The order of the low levels of NeBe¹²⁺ at R = 0.5 bohr

Two electrons move in the continuum around fixed nuclei: Ne and Be are a distance R apart, where R = 0.5. In atomic units Ĥ = h₁ + h₂ + 1/r₁₂, with h = −∇²/2 − 10/r_Ne − 4/r_Be. Energies omit the nuclear repulsion, 40/0.5 = 80. The point group is C∞v, of whose rotations about the z axis only multiples of 45° are used to sort the states. Levels are numbered 1¹Σ⁺, 2¹Σ⁺, … in each sector. How much of their order can be proved?

Bounds are rounded outwards (lower ones down, upper ones up). Gaps come from the printed numbers.

The states of h below −4.8 are counted by the eigenvalues above 1 of its Birman–Schwinger kernel. Expanding that in 1300 Sturmians, with a bound on the rest, shows that eigenvalue number 31 is at most 0.954, so there are only 30: 10×σ + 6×π + 3×δ + φ. Gaussian orbitals |i⟩ approximate those, and 6×σ + 3×π + δ more allow for correlation. Bounds on their residuals prove h ≥ Σ eᵢ|i⟩⟨i| − 4.8(1 − P), where P projects on all 44. These are the main ones used below, with their radius about the centre of charge, their mean inverse distance from each kind of centre (which shows where they sit) and their e:

orbital | √⟨r²⟩ | ⟨1/r_Ne⟩ | ⟨1/r_Be⟩ | e
1σ | 0.220 | 9.97 | 2.04 | −58.080
2σ | 0.422 | 2.60 | 4.66 | −26.630
1π | 0.497 | 2.67 | 1.84 | −19.319
3σ | 0.640 | 2.66 | 1.29 | −17.446
4σ | 0.67 | 2.06 | 2.37 | −12.906
5σ | 0.97 | 1.32 | 1.68 | −11.114
2π | 0.80 | 1.54 | 1.64 | −11.103
1δ | 0.89 | 1.37 | 1.23 | −9.968
3π | 1.1 | 1.29 | 1.03 | −9.292
6σ | 1.3 | 1.26 | 0.80 | −8.540

Without repulsion a configuration has its bare energy, the sum of its e. A state with an electron outside P is only known to lie above −58.080 − 4.8 = −62.880, a ceiling on every bound from these orbitals. Bazley's projection restores part of the repulsion: by Cauchy–Schwarz, 1/r₁₂ is at least the operator that is (Q r₁₂ Q)⁻¹ on a set Q of configurations and 0 elsewhere, so that replacement lowers every level. Here Q holds all 1936 products, and the true Ĥ in the same space gives upper bounds (13 s). Each gap is relative to the level's distance below the one-electron ion at −58.073.

level | leading configuration (uncertified) | its bare energy | lower | upper | gap
1¹Σ⁺ | (1σ)² over 99% | −58.080 − 58.080 = −116.160 | −110.564 | −110.069 | 0.95%
1³Σ⁺ | 1σ 2σ over 99% | −58.080 − 26.630 = −84.710 | −82.551 | −82.502 | 0.20%
2¹Σ⁺ | 1σ 2σ over 99% | −58.080 − 26.630 = −84.710 | −82.242 | −82.121 | 0.50%
1³Π | 1σ 1π over 99% | −58.080 − 19.319 = −77.399 | −75.097 | −75.055 | 0.25%
1¹Π | 1σ 1π 99% | −58.080 − 19.319 = −77.399 | −74.835 | −74.731 | 0.62%
2³Σ⁺ | 1σ 3σ over 99% | −58.080 − 17.446 = −75.526 | −73.484 | −73.458 | 0.17%
3¹Σ⁺ | 1σ 3σ 98% | −58.080 − 17.446 = −75.526 | −73.178 | −73.080 | 0.65%
3³Σ⁺ | 1σ 4σ 98% | −58.080 − 12.906 = −70.986 | −69.227 | −69.176 | 0.46%
4¹Σ⁺ | 1σ 4σ 98% | −58.080 − 12.906 = −70.986 | −69.082 | −68.986 | 0.88%
4³Σ⁺ | 1σ 5σ 99% | −58.080 − 11.114 = −69.194 | −68.003 | −67.974 | 0.29%
5¹Σ⁺ | 1σ 5σ 98% | −58.080 − 11.114 = −69.194 | −67.953 | −67.908 | 0.46%
2³Π | 1σ 2π 99% | −58.080 − 11.103 = −69.183 | −67.752 | −67.709 | 0.45%
2¹Π | 1σ 2π 98% | −58.080 − 11.103 = −69.183 | −67.718 | −67.657 | 0.64%
1³Δ | 1σ 1δ 99% | −58.080 − 9.968 = −68.048 | −66.754 | −66.713 | 0.47%
1¹Δ | 1σ 1δ 99% | −58.080 − 9.968 = −68.048 | −66.748 | −66.705 | 0.50%
3³Π | 1σ 3π 98% | −58.080 − 9.292 = −67.372 | −66.205 | −66.173 | 0.40%
3¹Π | 1σ 3π 97% | −58.080 − 9.292 = −67.372 | −66.142 | −66.089 | 0.66%
5³Σ⁺ | 1σ 6σ 98% | −58.080 − 8.540 = −66.620 | −65.556 | −65.533 | 0.31%

The same calculation puts every other level at −65.474 or above, so exactly 5·1 + 4·2 + 5·3 + 4·6 = 52 states lie lower, counting each level's spin and spatial degeneracy. The proved order is 1¹Σ⁺ < 1³Σ⁺ < 2¹Σ⁺ < 1³Π < 1¹Π < 2³Σ⁺ < 3¹Σ⁺ < 3³Σ⁺ < 4¹Σ⁺ < 4³Σ⁺ < 5¹Σ⁺ < {2³Π, 2¹Π} < {1³Δ, 1¹Δ} < 3³Π < 3¹Π < 5³Σ⁺, with overlapping enclosures in braces.

Separate Temple–Lehmann bounds with correlated Gaussians narrow 1¹Σ⁺ to [−110.0811838, −110.0811225], 1³Σ⁺ to [−82.505558, −82.505164] and 1³Π to [−75.05975, −75.05853].

Where one configuration makes up at least half of both a triplet and a singlet of the same symmetry, the best of these enclosures test Hund's rule. The means are those of the pure configuration in each spin:

configuration | levels | ⟨r₁₂⟩ | ⟨1/r₁₂⟩ | singlet − triplet | lower level
1σ 2σ | 1³Σ⁺, 2¹Σ⁺ | 0.521, 0.496 | 2.21, 2.62 | [0.263164, 0.384558] | triplet
1σ 1π | 1³Π, 1¹Π | 0.501, 0.470 | 2.39, 2.79 | [0.22353, 0.32875] | triplet
1σ 3σ | 2³Σ⁺, 3¹Σ⁺ | 0.565, 0.549 | 2.11, 2.55 | [0.280, 0.404] | triplet
1σ 4σ | 3³Σ⁺, 4¹Σ⁺ | 0.678, 0.668 | 1.84, 2.07 | [0.094, 0.241] | triplet
1σ 5σ | 4³Σ⁺, 5¹Σ⁺ | 0.977, 0.975 | 1.23, 1.30 | [0.021, 0.095] | triplet
1σ 2π | 2³Π, 2¹Π | 0.802, 0.799 | 1.50, 1.56 | [−0.009, 0.095] | undecided
1σ 1δ | 1³Δ, 1¹Δ | 0.854, 0.854 | 1.36, 1.37 | [−0.035, 0.049] | undecided
1σ 3π | 3³Π, 3¹Π | 1.04, 1.04 | 1.22, 1.31 | [0.031, 0.116] | triplet